Second-order bounds on the dipole moment μ_y of acetophenone

Acetophenone, C₈H₈O, has the SMILES CC(=O)c1ccccc1, whose order numbers its heavy atoms. Its heavy atoms are held planar, with these (x, y, z) in Å and their images under x → −x: C1 (0, 0.89, −2.59), C2 (0, −0.39, −1.76), O3 (0, −1.48, −2.31), C4 (0, −0.29, −0.26), C5 (0, 0.94, 0.41), C6 (0, 0.98, 1.81), C7 (0, −0.21, 2.54), C8 (0, −1.44, 1.87), C9 (0, −1.48, 0.48), H on C1 (0.88, 1.50, −2.37), H on C1 (0, 0.62, −3.64). The other hydrogens lie on the outer bisectors, with C–H = 1.09 Å. π means odd in x. Ĥ is the Coulomb Hamiltonian of 8 of its 10 valence π electrons (56 electrons in all are frozen) in 8 orbitals: π₂² π₃² π₄² π₅² of Hartree–Fock (RHF) in 6-31G, and the lowest 4 of the 5 virtual π combinations closest to the STO-3G space. Its rounded integrals define a finite-basis problem, not the continuum one. Energies are in Eh, with totals counted from E(RHF) = −382.324 Eh. The Fock levels are π₂ −0.524 (16% on C4), π₃ −0.486 (39% on O3), π₄ −0.349 (30% on C8), π₅ −0.345 (32% on C6), π₆ 0.155 (25% on C2), π₇ 0.223, π₈ 0.288 (31% on C2) and π₉ 0.456 (20% on C4). Percentages are uncertified weights of orbitals on atoms and, below, of vectors in excitations i → a of the RHF determinant (only the largest are listed).

ψ is the lowest of 1764 ¹A′ states (in Cs), and A is the dipole moment μ_y, Σqy over all charges q, about the centre of nuclear charge (in D). Operators are projected on these states. Enclose ⟨A⟩ in ψ with a width quadratic in the error of the trial states φ: Ritz vectors in the Hartree–Fock determinant's Krylov spaces. A sharp floor under the second level may be used. Bounds are rounded outwards. Widths are taken from the printed bounds; other table entries, intermediate steps and diagnostics use unrounded values.

As exceptions, shares of the width and ratios quoted in the text come from the printed numbers. The bound s on the sine of φ's angle to ψ is rounded up.

The one-electron matrix of A has the rounded eigenvalues −5.94, −5.76, −1.57, −0.15, 0.16, 4.74, 5.82, 5.98, and the frozen electrons add 0.36. Filling the unrounded ones from either end with 4 pairs gives A₋ = −26.5 ≤ A ≤ A₊ = 33.8. The second ¹A′ level (24% π₅ → π₆), rounded down, is β = 0.143. A verified Cholesky factorization of Ĥ − β plus a rank-one term proves that only ψ lies below it (this step needs the whole matrix, and is not timed below). Let E and a be the means in φ, r = (Ĥ − E)φ, σ = ‖r‖ and f = (A − a)φ. By Temple and Eckart, the sine of φ's angle to ψ is at most s = σ/√(σ² + (β − E)²).

For x ⊥ φ, subtracting [Ĥ, |x⟩⟨φ| − |φ⟩⟨x|] from A leaves ⟨A⟩ unchanged since ψ is an eigenstate (the hypervirial theorem). In φ, the mean becomes a′ = a − 2⟨r, x⟩ and the spread ρ = ‖f − Kx‖, where K is Ĥ − E projected off φ. Splitting ψ along and across φ then puts ⟨A⟩ between a′ ∓ 2sρ + s²(A∓ − a′ ∓ 2σ‖x‖), and solving Kx ≈ f removes the term linear in s.

Krylov 8 has E = −0.0861 and σ = 0.002899, so s = 0.002899/√(0.002899² + 0.2291²) ≈ 0.0127. It has a = 2.74942, ‖f‖ = 6.339 and ⟨r, f⟩ = −0.000381. On f, K has mean 0.47152 and root mean square 0.48340, so the best multiple is x = (0.47152/0.48340²) f = 2.02 f, with ρ = 6.339×√(1 − (0.47152/0.48340)²) ≈ 1.40. With x minimizing ρ among m vectors f, Kf, …:
m | ms | ρ | ‖x‖ | a′ | 2sρ | lower | upper
0 | – | 6.34 | 0 | 2.74942 | 0.160 | 2.58 | 2.92
1 | 7 | 1.40 | 12.8 | 2.75096 | 0.0353 | 2.710 | 2.792
2 | 17 | 0.497 | 13.8 | 2.75008 | 0.0126 | 2.732 | 2.768
4 | 29 | 0.175 | 14.1 | 2.74965 | 0.00442 | 2.740 | 2.760
8 | 44 | 0.0329 | 14.1 | 2.74971 | 0.000831 | 2.744 | 2.756
16 | 74 | 0.000543 | 14.1 | 2.74974 | 1.37×10⁻⁵ | 2.7450 | 2.7548

At m = 16 the bounds are 2.74974 − 1.37×10⁻⁵ − 0.000160×(29.25 + 0.082) and 2.74974 + 1.37×10⁻⁵ + 0.000160×(31.05 + 0.082). The two terms in ρ are then 0.28% of the width, against 94% at m = 0. The last x is 23% π₄ → π₆, 15% π₅ → π₇ and 13% π₄ → π₇, and its largest contributions to a′ − a are −0.0067 (π₄ → π₆), 0.0058 (π₅ → π₆) and −0.0016 (π₃ → π₆).

Diagonalization gives 2.749748, from which these errors are counted. Each row uses the first m within 15% of its best width (before clipping to A's range), and the last column divides its width by 0.150, the distance from RHF's 2.900 to the uncertified true 2.750 (A₋ or A₊ marks a bound no better than that):
φ | dimension | σ | s | error of a | of the last a′ | width at m = 0 | m used | lower | upper | relative width
RHF | 1 | 0.259 | 0.876 | 0.15 | −0.11 | 60 | 1 | A₋ | A₊ | 400
Krylov 2 | 2 | 0.112 | 0.462 | 0.15 | −0.010 | 26 | 2 | −6 | 12 | 120
Krylov 4 | 4 | 0.0320 | 0.139 | 0.044 | 0.00064 | 4.8 | 4 | 2.0 | 3.5 | 10
Krylov 6 | 6 | 0.00740 | 0.0323 | 0.0048 | 1.9×10⁻⁵ | 0.89 | 8 | 2.716 | 2.785 | 0.46
Krylov 8 | 8 | 0.00290 | 0.0127 | −0.00033 | −4.2×10⁻⁶ | 0.34 | 16 | 2.7450 | 2.7548 | 0.065
Krylov 12 | 12 | 0.000263 | 0.00115 | 2.2×10⁻⁵ | <10⁻⁸ | 0.030 | 16 | 2.749708 | 2.749791 | 0.00055

From Krylov 2 to Krylov 12, s falls 400-fold, the plain width 870-fold and the corrected one 220000-fold. The RHF value, 2.9002175, is first excluded by Krylov 6, and Krylov 12 proves that correlation in this space lowers ⟨A⟩ by 0.150426 to 0.150510 D. ⟨A⟩ is positive, as Krylov 4 is the first to prove. Of the uncertified shift, −0.150, changes of occupation (chiefly π₄ −0.083, π₅ −0.083, π₆ +0.080, π₇ +0.082 and π₈ +0.048) supply 0.035. The other −0.185 is off-diagonal, A_pq times the density matrix, with its largest terms from π₄–π₆ (2×2.40×(−0.0190) ≈ −0.091), π₃–π₆ (2×1.74×(−0.0221) ≈ −0.077) and π₅–π₆ (2×1.32×0.0263 ≈ 0.069).